Delsarte–Yudin and Cohn–Woo three-point bounds for 34 particles on the sphere S¹⁰ with the Yukawa repulsion exp(−1.2r)/r

N = 34 classical particles lie on the unit sphere in ℝ¹¹, and r is the chord between two. The energy E sums exp(−1.2r)/r over all 561 pairs, and E₀ is its minimum.

Bounds are rounded outwards (lower ones down, upper ones up). The percentages that pairs and triples leave or close come from the printed bounds, and shares of the slack are rounded so that they add up.

Write exp(−1.2r)/r as f(t), with t = x·y = 1 − r²/2. The zonal polynomials of S¹⁰ are P₁ = t, P₂ = (11t² − 1)/10, P₃ = (13t³ − 3t)/10, P₄ = (65t⁴ − 26t² + 1)/40, … By the addition theorem, each structure factor S_k = 1 + (1/17) Σ_pairs P_k(t) is a sum of squares. For h = Σ c_k P_k,
E = 578 c₀ − 17 h(1) + Σ_pairs (f − h) + 17 Σ_(k≥1) c_k S_k,
so E₀ ≥ 578 c₀ − 17 h(1) if h ≤ f and c₁, c₂, … ≥ 0.

Where should h touch f? The uniform moments are ⟨t^j⟩ = 0, 1/11, 0, 3/143, … If S₁ to S_m vanished, a particle's 33 partners would have Σ t^j = 34⟨t^j⟩ − 1 = −1, 23/11, −1, −41/143, … up to j = m. Rule m, the Gauss or Radau quadrature for these sums, puts w partners at each root t of a polynomial. As f's derivatives are nonnegative, its Hermite interpolant there is an h ≤ f. Each has c_k ≥ 0, and proves E₀ ≥ 17 Σ w f. The last column is the rule's own 1 + Σ w P_(m+1)(t), which no real configuration can make negative. All entries are calculated from the unrounded t and w.
m | polynomial | t (w) | f(t) | lower bound | S_(m+1)
1 | 33t + 1 | −1/33 (33) | 0.1244 | 69.80 | −2.3
2 | (t + 1)(88t − 3) | −1 (2.05), 0.034 (30.95) | 0.04536, 0.1357 | 72.98 | −1.4
3 | 121t² + 55t − 6 | −6/11 (6.29), 1/11 (26.71) | 0.06898, 0.1470 | 74.151 | 1.4
At m = 4, the rule has a root outside (−1, 1). Rule 3 has S₅ = 1.5, S₆ = 0.75, S₇ = 0.86, S₈ = 1.1, S₉ = 1.0, and nothing negative up to k = 16, so by duality those degrees add nothing.

For an explicit h of degree 3, round the nodes to −0.5, −0.5, 0.1, 0.1 (doubled where h is tangent). Calculated unrounded and shown to 6 decimals, f's divided differences are
order 0: 0.07224, 0.07224, 0.148992, 0.148992
order 1: 0.074129, 0.127921, 0.216036
order 2: 0.089653, 0.146859
order 3: 0.095342
h = 0.07224 + 0.074129(t + 0.5) + 0.089653(t + 0.5)² + 0.095342(t + 0.5)²(t − 0.1)
= 0.129334 + 0.178083t + 0.175461t² + 0.095342t³
= 0.145285 + 0.200085 P₁ + 0.15951 P₂ + 0.07334 P₃.
Here f − h = (t + 0.5)²(t − 0.1)² f⁽⁴⁾(ξ)/24 ≥ 0, h(1) = 0.57822 and E₀ ≥ 74.14.

Could real particles follow rule 3? Call its shells A, B. The polynomials ℓ_a = Σ ℓ_ak P_k that are 1 on shell a and 0 on the others are 0.1429 − 1.5714 P₁, 0.8571 + 1.5714 P₁. Sums of their products would be uniform averages, so a pair in shell c, at t, would carry 34 Σ ℓ_ak ℓ_bk P_k(t)/n_k − ℓ_a(1)δ_bc − ℓ_b(1)δ_ac triangles with the other sides a and b, where n_k = 1, 11 counts harmonics. The table uses the unrounded t and ℓ.
ab on c | Gram determinant | count
AA on A | −0.217 | −0.612
AB on A | 0.451 | 5.898
BB on A | 0.677 | 20.816
AA on B | 0.451 | 1.388
AB on B | 0.677 | 4.898
BB on B | 0.977 | 20.816
The count is negative for AA on A. About one particle, each of its B partners would see others at azimuthal cosines −0.558 (×4.898), 0.083 (×20.816), so (from the unrounded values) their structure factors on S⁹ would start 0, 0, 0.21, 1.37, 1.44, 0.74.

For three distinct particles x, y, z let u = x·y, v = x·z, p = y·z − uv and q = (1 − u²)(1 − v²). The zonal polynomials of the azimuths about x become Q₀ = 1, Q₁ = p, Q₂ = (10p² − q)/9, Q₃ = (4p³ − pq)/3, Q₄ = (56p⁴ − 24p²q + q²)/33, Q₅ = (224p⁵ − 140p³q + 15pq²)/99, … Averaged over triples, M_k[i, j] = 32⟨u^i v^j Q_k⟩ + ⟨u^(i+j) (1 − u²)^k⟩ is positive semidefinite, by the same addition theorem, and the Gram determinant requires q ≥ p². A semidefinite program adds this up to total degree D, and interval arithmetic verifies its bound.
D | moments | nearest shells t (w) with w > 0.06, uncertified | lower bound | seconds
6 | 22 | −1 (0.1), −0.54 (6.1), −0.01 (4.1), 0.11 (22.8) | 74.187 | 0.1
8 | 40 | −0.63 (3.8), −0.26 (4.2), 0.1 (24.6), 0.42 (0.3) | 74.3216 | 0.5
10 | 66 | −0.64 (3.6), −0.41 (1.2), −0.01 (16.7), 0.18 (11.4) | 74.3518 | 1.3
12 | 101 | −0.61 (4.5), −0.25 (0.1), −0.0003 (19.1), 0.2 (9.2) | 74.3568 | 6.8
14 | 146 | −0.61 (4.6), 0 (19.4), 0.2 (9) | 74.3596 | 8.5
16 | 203 | −0.61 (4.6), 0 (19.4), 0.2 (9) | no gain | 12

The best of 1000 numerical descents has, numerically, 4 kinds of site (16 + 12 + 4 + 2), with t from −0.808 to 0.316. Its verified energy gives 74.3596 ≤ E₀ ≤ 74.4174. Random positions average 84.55, so the correlation energy (the amount that the upper bound saves) is 10.13. Pairs alone leave 2.6% of the correlation energy. Triples close 13.5% of that at D = 6, 64.0% at D = 8, 75.4% at D = 10, 77.3% at D = 12, 78.3% at D = 14 and 78.3% at D = 16, leaving 0.57%.

At D = 8 the gain over pairs (uncertified) falls to 50% without M₀, 23% without M₁ and 57% without M₂. It stays above 95% without any one of q ≥ p², M₃ and M₄. At D = 14, S₁ to S₅ are 0, 0.0020, 0.012, 1.6, 1.2 in the relaxed optimum (where 0 means under 10⁻⁴) and 1.0×10⁻⁷, 0.0087, 0.042, 1.5, 1.2 in the trial. On the trial, the certificate's slack comes from penalized triangles (45%), M₂ (33%), M₁ (12%), M₀ (6%) and smaller terms (4%). No pair's slack can exceed the gap, so interval bounds on it show that a ground state has every r ≥ 0.41.